Temple's inequality for the quantum dimer model on a graph of ten sites and 18 bonds

The bonds ⟨ij⟩ are 1–2, 1–3, 2–3, 2–4, 3–4, 3–5, 3–6, 4–6, 4–7, 4–8, 5–6, 5–9, 6–8, 6–9, 6–10, 7–8, 8–10, 9–10. The states are the coverings of all sites by disjoint bonds. Each way of re-pairing two dimers has amplitude −t, and adds v to the energy of the covering that allows it. Enclose the lowest eigenvalue E₀ for
  (a) t = 3; v = −4
  (b) t = 3; v = 5
  (c) t = 3; v = 1

Bounds on energies and overlaps are rounded outwards (lower ones down, upper ones up). Percentages come from the rounded numbers as printed.

(a) No off-diagonal element is positive, so by Perron–Frobenius some ground state is nonnegative and has every symmetry. The amplitudes are ψ₁ on [1–2 3–4 5–6 7–8 9–10], ψ₂ on [1–2 3–4 5–9 6–10 7–8], ψ₃ on [1–2 3–5 4–6 7–8 9–10], ψ₄ on [1–2 3–5 4–7 6–8 9–10], ψ₅ on [1–2 3–5 4–7 6–9 8–10], ψ₆ on [1–2 3–6 4–7 5–9 8–10], ψ₇ on [1–3 2–4 5–6 7–8 9–10], ψ₈ on [1–3 2–4 5–9 6–10 7–8]. On the amplitudes, H acts as
  (Hψ)₁ = −12ψ₁ − 3ψ₂ − 3ψ₃ − 3ψ₇
  (Hψ)₂ = −3ψ₁ − 8ψ₂ − 3ψ₈
  (Hψ)₃ = −3ψ₁ − 8ψ₃ − 3ψ₄
  (Hψ)₄ = −3ψ₃ − 8ψ₄ − 3ψ₅
  (Hψ)₅ = −3ψ₄ − 8ψ₅ − 3ψ₆
  (Hψ)₆ = −3ψ₅ − 4ψ₆
  (Hψ)₇ = −3ψ₁ − 8ψ₇ − 3ψ₈
  (Hψ)₈ = −3ψ₂ − 3ψ₇ − 8ψ₈

Delete row and column 1. What is left maps (2, 2, 3, 3, 1, 2, 3) to (−25, −25, −39, −36, −13, −25, −36), so none of its levels is below the smallest entry-by-entry ratio of the second vector to the first (Barta). By interlacing, the second level of these equations is at least β = −13. Then ⟨(H − E₀)(H − β)⟩ ≥ 0 gives E₀ ≥ ⟨H⟩ − σ²/(β − ⟨H⟩), for a state of variance σ² with ⟨H⟩ < β (Temple), while E₀ ≤ ⟨H⟩.

ψ = (4, 2, 2, 1, 0, 0, 2, 1) has Hψ = (−66, −31, −31, −14, −3, 0, −31, −20), and
  ⟨ψ|ψ⟩ = 16 + 4 + 4 + 1 + 4 + 1 = 30
  ⟨ψ|Hψ⟩ = −264 − 62 − 62 − 14 − 62 − 20 = −484
  ⟨Hψ|Hψ⟩ = 4356 + 961 + 961 + 196 + 9 + 961 + 400 = 7844
So ⟨H⟩ = −484/30 = −242/15 ≤ −16.1333 and σ² = 7844/30 − (484/30)² ≈ 1.1822. In terms of the three sums, Temple's bound is (β⟨ψ|Hψ⟩ − ⟨Hψ|Hψ⟩)/(β⟨ψ|ψ⟩ − ⟨ψ|Hψ⟩), so E₀ ≥ [−13·(−484) − 7844]/[−13·30 + 484] = −776/47 ≥ −16.5107.

ψ = (16, 8, 7, 3, 1, 0, 8, 6) has Hψ = (−261, −130, −113, −48, −17, −3, −130, −96), and
  ⟨ψ|ψ⟩ = 256 + 64 + 49 + 9 + 1 + 64 + 36 = 479
  ⟨ψ|Hψ⟩ = −4176 − 1040 − 791 − 144 − 17 − 1040 − 576 = −7784
  ⟨Hψ|Hψ⟩ = 68121 + 16900 + 12769 + 2304 + 289 + 9 + 16900 + 9216 = 126508
So ⟨H⟩ = −7784/479 ≤ −16.2505 and σ² = 126508/479 − (7784/479)² ≈ 0.0291. Then E₀ ≥ [−13·(−7784) − 126508]/[−13·479 + 7784] ≥ −16.2595. This state's squared overlap with the ground state is at least (β − ⟨H⟩)/(β − E₀) (Eckart), and so by the lower bound at least 0.997.

Hence −16.2595 ≤ E₀ ≤ −16.2505, a gap of 0.21% of the trial energy's depth below the best unsymmetrized configuration (at −12). Numerically (uncertified) E₀ ≈ −16.25371, so the lower bound has 64% of the slack.

(b) Now
  (Hψ)₁ = 15ψ₁ − 3ψ₂ − 3ψ₃ − 3ψ₇
  (Hψ)₂ = −3ψ₁ + 10ψ₂ − 3ψ₈
  (Hψ)₃ = −3ψ₁ + 10ψ₃ − 3ψ₄
  (Hψ)₄ = −3ψ₃ + 10ψ₄ − 3ψ₅
  (Hψ)₅ = −3ψ₄ + 10ψ₅ − 3ψ₆
  (Hψ)₆ = −3ψ₅ + 5ψ₆
  (Hψ)₇ = −3ψ₁ + 10ψ₇ − 3ψ₈
  (Hψ)₈ = −3ψ₂ − 3ψ₇ + 10ψ₈

Delete row and column 6. What is left maps (1, 1, 1, 1, 1, 1, 1) to (6, 4, 4, 4, 7, 4, 4), so β = 4.

ψ = (0, 0, 1, 1, 2, 4, 0, 0) has Hψ = (−3, 0, 7, 1, 5, 14, 0, 0), and
  ⟨ψ|ψ⟩ = 1 + 1 + 4 + 16 = 22
  ⟨ψ|Hψ⟩ = 7 + 1 + 10 + 56 = 74
  ⟨Hψ|Hψ⟩ = 9 + 49 + 1 + 25 + 196 = 280
So ⟨H⟩ = 74/22 = 37/11 ≤ 3.3637 and σ² = 280/22 − (74/22)² ≈ 1.4132. Then E₀ ≥ [4·74 − 280]/[4·22 − 74] = 8/7 ≥ 1.1428.

ψ = (1, 1, 3, 5, 9, 15, 1, 1) has Hψ = (0, 4, 12, 14, 30, 48, 4, 4), and
  ⟨ψ|ψ⟩ = 1 + 1 + 9 + 25 + 81 + 225 + 1 + 1 = 344
  ⟨ψ|Hψ⟩ = 4 + 36 + 70 + 270 + 720 + 4 + 4 = 1108
  ⟨Hψ|Hψ⟩ = 16 + 144 + 196 + 900 + 2304 + 16 + 16 = 3592
So ⟨H⟩ = 1108/344 = 277/86 ≤ 3.2210 and σ² = 3592/344 − (1108/344)² ≈ 0.0675. Then E₀ ≥ [4·1108 − 3592]/[4·344 − 1108] = 210/67 ≥ 3.1343. This state's squared overlap with the ground state is at least 0.899.

Hence 3.1343 ≤ E₀ ≤ 3.2210, a gap of 4.9% of the trial energy's depth below the best unsymmetrized configuration (at 5). Numerically E₀ ≈ 3.2155, so the lower bound has 94% of the slack.

(c) Now
  (Hψ)₁ = 3ψ₁ − 3ψ₂ − 3ψ₃ − 3ψ₇
  (Hψ)₂ = −3ψ₁ + 2ψ₂ − 3ψ₈
  (Hψ)₃ = −3ψ₁ + 2ψ₃ − 3ψ₄
  (Hψ)₄ = −3ψ₃ + 2ψ₄ − 3ψ₅
  (Hψ)₅ = −3ψ₄ + 2ψ₅ − 3ψ₆
  (Hψ)₆ = −3ψ₅ + ψ₆
  (Hψ)₇ = −3ψ₁ + 2ψ₇ − 3ψ₈
  (Hψ)₈ = −3ψ₂ − 3ψ₇ + 2ψ₈

Delete row and column 1. What is left maps (2, 3, 4, 4, 3, 2, 3) to (−5, −6, −13, −13, −9, −5, −6), so β = −13/4.

ψ = (4, 3, 3, 2, 1, 1, 3, 3) has Hψ = (−15, −15, −12, −8, −7, −2, −15, −12), and
  ⟨ψ|ψ⟩ = 16 + 9 + 9 + 4 + 1 + 1 + 9 + 9 = 58
  ⟨ψ|Hψ⟩ = −60 − 45 − 36 − 16 − 7 − 2 − 45 − 36 = −247
  ⟨Hψ|Hψ⟩ = 225 + 225 + 144 + 64 + 49 + 4 + 225 + 144 = 1080
So ⟨H⟩ = −247/58 ≤ −4.2586 and σ² = 1080/58 − (247/58)² ≈ 0.4848. Then E₀ ≥ [−(13/4)·(−247) − 1080]/[−(13/4)·58 + 247] = −1109/234 ≥ −4.7394.

ψ = (16, 14, 11, 8, 5, 3, 14, 13) has Hψ = (−69, −59, −50, −32, −23, −12, −59, −58), and
  ⟨ψ|ψ⟩ = 256 + 196 + 121 + 64 + 25 + 9 + 196 + 169 = 1036
  ⟨ψ|Hψ⟩ = −1104 − 826 − 550 − 256 − 115 − 36 − 826 − 754 = −4467
  ⟨Hψ|Hψ⟩ = 4761 + 3481 + 2500 + 1024 + 529 + 144 + 3481 + 3364 = 19284
So ⟨H⟩ = −4467/1036 ≤ −4.3117 and σ² = 19284/1036 − (4467/1036)² ≈ 0.0225. Then E₀ ≥ [−(13/4)·(−4467) − 19284]/[−(13/4)·1036 + 4467] = −3813/880 ≥ −4.3330. This state's squared overlap with the ground state is at least 0.980.

Hence −4.3330 ≤ E₀ ≤ −4.3117, a gap of 0.40% of the trial energy's depth below the best unsymmetrized configuration (at 1). Numerically E₀ ≈ −4.3140, so the lower bound has 89% of the slack.